Exactly solvable pieces for the SU(3) Heisenberg model on the doubled CdSO₄ net, J = (1, 1/3, 1)

SU(3) spins, each with three colours, sit on the infinite doubled CdSO₄ net (two copies, or layers, joined site by site). Its 3D cell has four sites (A1 to A4), and A1(1,0,0) is A1 shifted by (1,0,0) cells. Each cell's ten bonds form three symmetry classes:
class 1, J₁ = 1: A1–A1(1,0,0), A2–A2(0,1,0), A3–A3(0,1,0), A4–A4(1,0,0) (in a layer, making chains)
class 2, J₂ = 1/3: A1–A2, A1–A2(0,0,1), A3–A4, A3–A4(0,0,−1) (in a layer, making chains)
class 3, J₃ = 1: A1–A4, A2–A3 (rungs, making dimers)
H = Σ J Pᵢⱼ counts each bond once, and Pᵢⱼ swaps two sites' colours. Bound the ground-state energy per site, e.

Decimal bounds are rounded outwards (lower ones down, upper ones up). Gaps and percentages come from the printed numbers.

Let pₖ be the mean of ⟨P⟩ over class k. The classes have 1, 1 and 1/2 bonds per site, so e = p₁ + (1/3)p₂ + (1/2)p₃. An operator inequality on a small piece, averaged over its symmetry copies, constrains p₁, p₂ and p₃ in any state. Minimizing e under such constraints gives a lower bound. A piece's sites are numbered as listed. The sum C of all swaps within a set equals Σ (column − row) over the boxes of its Young diagram, which has at most three rows, and subsets' diagrams combine by the Littlewood–Richardson rule. Diagrams are given by row lengths, in the order of the C terms.

Single bonds allow −1 ≤ p₁, p₂, p₃ ≤ 1, so e ≥ −11/6, with the optimum p = (−1, −1, −1).

Stars.
(a) On the three-arm star {A1, A4, A1(1,0,0), A1(−1,0,0)}, P₁₂+P₁₃+P₁₄ = C(1…4) − C(2…4) has minimum −2, at [2,1,1] [2,1] (C = −2, 0), and next −1, at [3,1] [3] (C = 2, 3). Its bonds 1–3, 1–4 (class 1) and 1–2 (class 3) give 2p₁ + p₃ ≥ −2, which the last optimum's −3 violates.
(b) On the four-arm star {A1, A2, A4, A1(1,0,0), A1(−1,0,0)}, P₁₂+P₁₃+P₁₄+P₁₅ = C(1…5) − C(2…5) has minimum −2, at [2,2,1] [2,2] (C = −2, 0) and [3,1,1] [3,1] (C = 0, 2), and next −1, at [4,1] [4] (C = 5, 6). Its bonds 1–4, 1–5 (class 1), 1–2 (class 2) and 1–3 (class 3) give 2p₁ + p₂ + p₃ ≥ −2, which the last optimum's −4 violates.
By (a) and (b), e = (1/6)(2p₁ + p₃) + (1/3)(2p₁ + p₂ + p₃) ≥ −1/3 − 2/3 = −1, now at p = (−1, 0, 0).

Complete multipartite pieces.
(c) On the square {A1, A3, A2, A4} (opposite corners first), P₁₃+P₁₄+P₂₃+P₂₄ = C(1…4) − C(3,4) − C(1,2) has minimum −2, at [2,1,1] [2] [1,1] (C = −2, 1, −1) and [2,2] [2] [2] (C = 0, 1, 1), up to swapping like groups of sites, and next 0, for example at [2,1,1] [1,1] [1,1] (C = −2, −1, −1). Its bonds 1–3, 2–4 (class 2) and 1–4, 2–3 (class 3) give 2p₂ + 2p₃ ≥ −2, which the last optimum's 0 satisfies.
They gain nothing, as p = (−1, 0, 0) still satisfies both inequalities kept for these pieces. The other is 2p₁ + 2p₃ ≥ −2, from equal weights on the square {A1, A4(1,0,0), A4, A1(1,0,0)} (opposite corners first).

Trial states give upper bounds.
A group of n sites, antisymmetrized in n colours, has P = −1 inside. Between groups of n and m sites with s colours in common, ⟨P⟩ = s/(nm).
Colour {A1, A1(−1,0,0)} with 1,2, {A2, A2(0,1,0)} with 1,3, {A3, A3(0,1,0)} with 1,2, {A4, A4(−1,0,0)} with 2,3, {A1(0,2,0), A4(0,2,0)} with 1,3 and {A2(0,2,0), A3(0,2,0)} with 2,3, and repeat by (1,1,0), (1,−2,0) and (0,0,1). Then p₁ = (4 × (−1) + 8 × 1/4)/12 = −1/6, p₂ = 1/4 and p₃ = (2 × (−1) + 4 × 1/4)/6 = −1/6, so e ≤ −1/6 < −0.1666.
Colour {A1, A1(1,0,0), A1(−1,0,0)} with 1,2,3, {A2, A3, A3(0,1,0)} with 1,2,3, {A4, A4(1,0,0), A4(−1,0,0)} with 1,2,3 and {A2(0,0,1), A3(0,0,1), A2(0,−1,1)} with 1,2,3, and repeat by (2,1,0), (1,−1,0) and (0,1,1). Then p₁ = (6 × (−1) + 6 × 1/3)/12 = −1/3, p₂ = 1/3 and p₃ = (2 × (−1) + 4 × 1/3)/6 = −1/9, so e ≤ −5/18 < −0.2777.
Random colours have e = 11/18, and the second state gains 8/9 on that.

Each row keeps the pieces above it, except in the last column. Gaps run from the exact fractions above to the −5/18 of the second state, relative to that gain.
pieces added | inequalities kept for these pieces (the strongest for each left side) | e ≥ | gap | e ≥ from these and single bonds
single bonds | 6 | −1.8334 | 175% | −1.8334
stars | 13 | −1.0000 | 81% | −1.0000
complete multipartite pieces | 2 | −1.0000 | 81% | −1.3334
The last column also rests on:
  for complete multipartite pieces, e = (5/6)p₁ + (1/6)(2p₂ + 2p₃) + (1/12)(2p₁ + 2p₃) ≥ −5/6 − 1/3 − 1/6 = −4/3
Of the inequalities kept in all rows together, eleven aren't printed above, as no bound in the table needs them.

So −1.0000 ≤ e ≤ −0.2777. The second state leaves slack 11/9 in (a) and 14/9 in (b). Multiplied by 1/6 and 1/3, that is 28% and 72% of the gap of 13/18. With e ≤ −5/18, single bonds and the lettered inequalities force p₁ ≤ 0.223.

Varying J₂ alone also uses:
  2p₁ + 2p₂ + p₃ ≥ −2, from equal weights on the five-arm star {A1, A2, A4, A1(1,0,0), A1(−1,0,0), A2(0,0,1)}
The bound is then a broken line:
J₂ | optimal p | e ≥
0 to 1 | (−1, 0, 0) | −1
1 to 2 | (0, −1, 0) | −J₂